Weighted clusters for a compass-type model on the J₁–J₂ simple cubic lattice, K = (1, 0.2)

Spins 1/2 with Pauli matrices σ = (X, Y, Z) sit on the infinite J₁–J₂ simple cubic lattice. Its 3D cell has one site (A), and A(1,0,0) is A shifted by (1,0,0) cells. Each cell's nine bonds form two symmetry classes:
class 1, K₁ = 1: x-bonds A–A(1,0,0), A–A(0,1,0), A–A(0,0,1) (first neighbours, making a connected net)
class 2, K₂ = 0.2: y-bonds A–A(1,1,0), A–A(1,−1,0), A–A(1,0,1), A–A(1,0,−1), A–A(0,1,1), A–A(0,1,−1) (second neighbours, making separate nets)
H = Σ K σᵞᵢσᵞⱼ counts each bond once. Here γ is the bond's own axis. Bound the ground-state energy per site, e.

Bounds are rounded outwards (lower ones down, upper ones up), and a tiny safety margin can shift even round values. Gaps and percentages come from the printed numbers.

Let k₁, k₂ be the means of ⟨σᵞσᵞ⟩ over each class. Then e = 3k₁ + 1.2 k₂. A site's half of its bonds splits by axis into anticommuting sums, with norms (3, 1.2) at A. Their squares add, so e ≥ −√(3² + 1.2²) ≥ −3.2311.

Any state bounds e from above. These repeat a unit along the given cell vectors, perhaps with commuting or disjoint gates on top, so that interval arithmetic can evaluate them on the infinite lattice.
optimized unit | repeated by | e ≤
two unentangled spins | (1,1,0) (1,0,1) (0,1,1) | −3 + 10⁻⁶
two spins with 18 commuting gates exp(−iθSᶻSᶻ), one a bond, in local axes | (1,1,0) (1,0,1) (0,1,1) | −3.0093
one 16-site cluster | (2,2,0) (2,−1,1) (1,−1,−2) | −3.0032
one 16-site cluster joined by four 4-site gates | (2,2,0) (2,−1,1) (1,−1,−2) | −3.0042

For Anderson's cluster bound, spread one cell's total couplings, 3 for k₁ and 1.2 for k₂, over the matching terms in a cluster, to make an operator W. Averaged over its symmetry copies, ⟨W⟩ = e in the ground state, so e ≥ λ for its lowest eigenvalue λ. The weights can be tuned, and other terms added with weights that cancel over equivalent places, since neither changes that average. These are six of 50 clusters tried with tuned weights, each the best trade-off of bound and simplicity in its size range, except IV, picked as a weaker contrast:
I, a tetrahedron with one of its 37 neighbours: A, A(1,0,0), A(0,−1,0), A(0,0,−1), A(1,−1,−1)
II, a tetrahedron with three of its 37 neighbours: A, A(1,0,0), A(0,−1,0), A(0,0,−1), A(1,−1,0), A(1,0,−1), A(0,−1,−1)
III, a class-2 tetrahedron with four of its 40 neighbours: A, A(1,1,0), A(1,0,−1), A(0,1,−1), A(1,0,0), A(0,1,0), A(0,0,−1), A(1,1,−1)
IV, a class-2 square with five of its 43 neighbours: A, A(1,1,0), A(2,0,0), A(1,−1,0), A(1,0,0), A(0,1,0), A(0,−1,0), A(2,1,0), A(2,−1,0)
V, a class-1 bond with eight of its 26 neighbours: A, A(1,0,0), A(0,1,0), A(0,−1,0), A(0,0,1), A(0,0,−1), A(1,1,0), A(1,−1,0), A(1,0,1), A(1,0,−1)
VI, A with 13 of its 18 neighbours: A, A(−1,0,0), A(0,1,0), A(0,−1,0), A(0,0,1), A(0,0,−1), A(−1,1,0), A(−1,−1,0), A(−1,0,1), A(−1,0,−1), A(0,1,1), A(0,1,−1), A(0,−1,1), A(0,−1,−1)

The table has certified lower bounds on e, with the number of free weights in brackets. The gap is from a row's best bound to the best trial state's energy, relative to that energy's magnitude, 3.0093.
cluster | sites | bonds by class | equal weights | tuned weights | added pair terms | added four-site terms | gap | seconds
I | 5 | 3+6 | −3.0686 | −3.0628 (1) | −3.0628 (3) | −3.0628 (6) | 1.8% | 0.1
II | 7 | 9+9 | −3.0431 | −3.0426 (3) | −3.0359 (9) | −3.0359 (99) | 0.88% | 0.4
III | 8 | 12+12 | −3.0359 | none free | none free | none free | 0.88% | 0.3
IV | 9 | 12+8 | −3.0617 | −3.0463 (2) | −3.0359 (9) | −3.0356 (81) | 0.87% | 1
V | 10 | 13+16 | −3.0362 | −3.0289 (3) | −3.0277 (9) | −3.0276 (81) | 0.61% | 3
VI | 14 | 21+28 | −3.0296 | −3.0201 (9) | −3.0139 (39) | not run | 0.15% | 42
On VI, tuned weights close 47% of the gap from −3.0296 and added pair terms 31%.

Number the sites of V from 1 to 10. Each row's terms share its weight evenly.
for | terms | equal weight | mean in a ground state of that W | tuned weight
k₁ | 1–2 | 3/13 | −0.993 | 1.3
k₁ | 1–3, 1–4, 1–5, 1–6, 2–7, 2–8, 2–9, 2–10 | 24/13 | −0.989 | 2.8
k₁ | 3–7, 4–8, 5–9, 6–10 | 12/13 | −0.986 | −1.1
k₂ | 1–7, 1–8, 1–9, 1–10, 2–3, 2–4, 2–5, 2–6 | 0.6 | −0.038 | 1.1
k₂ | 3–5, 3–6, 4–5, 4–6, 7–9, 7–10, 8–9, 8–10 | 0.6 | −0.080 | 0.1
Equal weights let k₂ be −0.080 on 3–5 but −0.038 on the equivalent 1–7. Tuning gives these two terms the weights 0.013 and 0.14, and both means become −0.047 in a mixture of the tuned W's lowest states. With these rounded weights, interval Cholesky factorization proves W ≥ −3.0289, so e ≥ −3.0289.

That optimum still tells apart operators that the lattice makes equivalent. Added terms equalize the set below, the best of up to four tried, using one of the six further free weights.
added terms | mean beforehand | weight
Z₁Z₇, Z₁Z₈, Z₁Z₉, Z₁Z₁₀, Z₂Z₃, Z₂Z₄, Z₂Z₅, Z₂Z₆ | 0.049 | 0.491
Z₄Z₅, Z₄Z₆, Z₃Z₅, Z₃Z₆, Z₈Z₉, Z₈Z₁₀, Z₇Z₉, Z₇Z₁₀ | 0.045 | −0.491
The five earlier weights are now 1.05, 2.876, −0.926, 1.499, −0.299. With this rounding, W ≥ −3.0277, so e ≥ −3.0277, a gain of 0.0012.

The best lower bound is the table's entry for VI with added pair terms, whose certificate isn't printed. So −3.0139 ≤ e ≤ −3.0093, which is 0.0093 to 0.0139 below the unentangled state's −3.
uncertified mean | optimum of cluster VI | best trial state | difference × coefficient in e
k₁ | −0.9956 | −0.9971 | −0.0045
k₂ | −0.0226 | −0.0151 | 0.0090
The last column adds up to 0.0045, which differs from cluster VI's gap of 0.0046 owing to rounding.

Retuning cluster V, without added terms, at other values of K₂ gives these bounds, beside its uncertified means:
K₂ | e ≥ | k₁ | k₂
−0.4 | −3.1881 | −0.89 | 0.22
−0.2 | −3.0358 | −0.99 | 0.07
0 | −3.0001 | −1.00 | 0.00
0.4 | −3.1125 | −0.96 | −0.09
0.6 | −3.2477 | −0.92 | −0.13
1 | −3.6564 | −0.81 | −0.20
Used as a trial state at another K₂, the original ground state has energy e + (6k₂)(K₂ − 0.2), which can't be below that row's bound. Since e ≤ −3.0093, K₂ = 0.4 gives k₂ ≥ (−3.1125 + 3.0093)/1.2 ≥ −0.086 and K₂ = 0 gives k₂ ≤ (−3.0001 + 3.0093)/(−1.2) ≤ −0.007.